Two-photon Rabi model with a Kerr term: bounds on ⟨σz⟩

A doublet (σz = ±1, σ₊ = σ₋† = |↑⟩⟨↓|) couples to an untruncated oscillator a. In units of a's quantum,
H = a†a + 0.1σz + 0.05a†²a² + 0.4(a² + a†²)(σ₊ + σ₋).
Enclose ⟨σz⟩ in the lowest of the states that H connects to |0,↑⟩ (no quanta).

Bounds are rounded outwards (lower ones down, upper ones up), and pivots are rounded down. Widths come from the printed numbers.

a²σ₋ annihilates |0,↑⟩, and a†²σ₋ and a†²σ₊ alternately generate |0,↑⟩, |2,↓⟩, |4,↑⟩, |6,↓⟩, |8,↑⟩, …. In this chain d(n) = ⟨n|H|n⟩ and β(n) = ⟨n−1|H|n⟩², counting sites from 0.
|4j,↑⟩: d(2j) = 4j + 0.1 + 0.05(4j)(4j−1) = 0.8j² + 3.8j + 0.1, β(2j) = 0.16(4j)(4j−1).
|4j+2,↓⟩: d(2j+1) = (4j+2) − 0.1 + 0.05(4j+2)(4j+1) = 0.8j² + 4.6j + 2, β(2j+1) = 0.16(4j+2)(4j+1).
Thus d = 0.1, 2, 4.7, 7.4, 10.9, 14.4, 18.7, 23, … and β = 0, 0.32, 1.92, 4.8, 8.96, 14.4, 21.12, 29.12, ….

The lowest state is a trial state for H + εσz, whose lowest level therefore obeys E(ε) ≤ E(0) + ε⟨σz⟩. So E(0) is needed from above, and E(±ε) from below. The state ψ = (100, −35, 12, −4, 1) has Σψ² = 11386 and Σdψ² = 1000 + 2450 + 676.8 + 118.4 + 10.9 = 4256.1, and the links subtract 2(3500√0.32 + 420√1.92 + 48√4.8 + 4√8.96) ≥ 5358, so ⟨H⟩ ≤ (4256.1 − 5358)/11386 ≤ −0.0967. Its own value of σz, (10000 − 1225 + 144 − 16 + 1)/11386 ≈ 0.782, is no bound.

For ε = 0.05, d(2j) = 0.8j² + 3.8j + 0.15 and d(2j+1) = 0.8j² + 4.6j + 1.95. For any weight q > 0, a link can lower the energy by at most qψ(n)² + (β/q)ψ(n−1)², by a completed square. So H ≥ diag R, with R(n) = d(n) − q(n) − β(n+1)/q(n+1) and q(0) = 0. The weights q(2j) = 4j and q(2j+1) = 4j+2 give
R(2j) = 0.8j² + 3.8j + 0.15 − 4j − 0.16(4j+1) = 0.8j² − 0.84j − 0.01,
R(2j+1) = 0.8j² + 4.6j + 1.95 − (4j+2) − 0.16(4j+3) = 0.8j² − 0.04j − 0.53.
Beyond site 4, R(n) ≥ R(5) = 2.59 ≥ x = −0.0585, so there the pivots of H − x, eliminated inwards by p(n) = d(n) − x − β(n+1)/p(n+1), are at least q(n). From q(5) = 10, rounding down:
p(4): 11.0085 − 14.4/10 → 9.5685
p(3): 7.4085 − 8.96/9.5685 → 6.472
p(2): 4.8085 − 4.8/6.472 → 4.0668
p(1): 2.0085 − 1.92/4.0668 → 1.5363
p(0): 0.2085 − 0.32/1.5363 → 0.0002
All are positive, so E(0.05) ≥ −0.0585.

For ε = −0.05, d(2j) = 0.8j² + 3.8j + 0.05 and d(2j+1) = 0.8j² + 4.6j + 2.05. The same q gives R(2j) = 0.8j² − 0.84j − 0.11 and R(2j+1) = 0.8j² − 0.04j − 0.43. Beyond site 4, R(n) ≥ R(5) = 2.69 ≥ x = −0.1368, and from q(5) = 10:
p(4): 10.9868 − 14.4/10 → 9.5468
p(3): 7.5868 − 8.96/9.5468 → 6.6482
p(2): 4.7868 − 4.8/6.6482 → 4.0648
p(1): 2.1868 − 1.92/4.0648 → 1.7144
p(0): 0.1868 − 0.32/1.7144 → 0.0001
So E(−0.05) ≥ −0.1368.

Hence ⟨σz⟩ ≥ (−0.0585 + 0.0967)/0.05 = 0.764 and ⟨σz⟩ ≤ (−0.0967 + 0.1368)/0.05 = 0.802. With more digits in the energies:
last site kept | ε | lower | upper | width/range of σz
2 | ±0.1 | 0.67 | 0.89 | 0.11
2 | ±0.01 | −0.05 | 1.62 | 0.84
2 | ±0.001 | −7.6 | 9.2 | 8.4
4 | ±0.1 | 0.759 | 0.805 | 0.023
4 | ±0.01 | 0.765 | 0.803 | 0.019
4 | ±0.001 | 0.61 | 0.96 | 0.18
9 | ±0.1 | 0.761 | 0.804 | 0.022
9 | ±0.01 | 0.7819 | 0.7862 | 0.0022
9 | ±0.001 | 0.78387 | 0.78430 | 2.2e-4

The curvature −E″(0) ≈ 0.42 adds about 0.42|ε| to the width at small ε, while errors in the energies are divided by |ε|. From the row with last site 9 and ε = ±0.001, 0.78387 ≤ ⟨σz⟩ ≤ 0.78430.